The lowest [3,1]S° level of four electrons on a many-valley donor of charge 9, from its neighbours in Z

In an isotropic effective-mass model, four electrons with spin and valley labels are bound to a fixed charge Z = 9. In the continuum and in effective hartree, H = Σᵢ(pᵢ²/2 − 9/rᵢ) + Σᵢ<ⱼ 1/rᵢⱼ. The sector [3,1]S° has an orbital function of Young symmetry [3,1] (three electrons can share an orbital, but not four), L = 0 and odd parity, with multiplets at E₁ ≤ E₂ ≤ …. Separate calculations give lower bounds on E₁ for two other values of the attracting charge Z, and for each a trial state with kinetic energy at most T, ⟨Σ1/rᵢ⟩ at least A and repulsion at most B:
Z | E₁ ≥ | T | A | B
6 | −24.1054 | 24.1031 | 8.7169 | 4.0960
10 | −71.8620 | 71.8596 | 15.1612 | 7.8938
What do these prove about E₁ at Z = 9, with no new integrals?

Bounds are rounded outwards (lower ones down, upper ones up), with square roots rounded up and E₁/Z² down. Gaps come from the printed bounds.

E₁ is a minimum over states, so each row gives an upper bound T − 9A + B. Shrinking all lengths by s makes that s²T − s(9A − B), whose least value is −(9A − B)²/(4T).
From Z = 6: 9A − B = 74.3561, so E₁ ≤ −50.2530 as it stands, and E₁ ≤ −57.3456 at s ≈ 1.5425.
From Z = 10: 9A − B = 128.5570, so E₁ ≤ −56.6974 as it stands, and E₁ ≤ −57.4971 at s ≈ 0.8945.

Without repulsion the sector begins with 1s2p²3p at −65.25, so E₁ ≥ −(29/36)Z² ≥ −65.25. Gaps below are measured from −57.4971, relative to the 7.7529 between these two.

1. In lengths 1/Z, H/Z² has a unit attracting charge and a positive repulsion of strength 1/Z. So E₁/Z² can only rise as Z falls, and E₁ ≥ (9/10)² × (−71.8620) ≥ −58.2083, a gap of 9.2%.
2. A minimum of linear functions of Z is concave, and lies above its chords. As 9 = (1/4)·6 + (3/4)·10, E₁ ≥ (1/4)(−24.1054) + (3/4)(−71.8620) ≥ −59.9229, a gap of 31%. Even −(29/36)Z² alone would lose (29/36) × 3 × 1 = 2.42 to this chord, against the 2.43 lost here.
3. Likewise E₁/Z² is concave in 1/Z. As 1/9 = (1/6)/6 + (5/6)/10, E₁ ≥ 81[(1/6)(−0.6695945) + (5/6)(−0.7186200)] ≥ −57.5464, a gap of 0.64%.
4. By the dilation above, √(−E₁) is a maximum of the linear functions (ZA − B)/(2√T), so it's convex in Z. Then √(−E₁) ≤ (1/4) × 4.909726 + (3/4) × 8.477146, and E₁ ≥ −57.5367, a gap of 0.51%.
5. Its slope never exceeds the limit √(29/36), so Z = 6 alone gives √(−E₁) ≤ 4.909726 + 3 × 0.897528, and E₁ ≥ −57.7952, a gap of 3.8%.

Thus −57.5367 ≤ E₁ ≤ −57.4971, by step 4. Uncertified, an interpolation of separate variational energies at Z = 4, 6, 10 and 18 gives E₁ ≈ −57.5038, and step 4 with those energies as inputs gives −57.5340. So of the gap of 0.0396, about 0.0067 is in the borrowed trial state, 0.0302 in the chord and 0.0027 in the given lower bounds.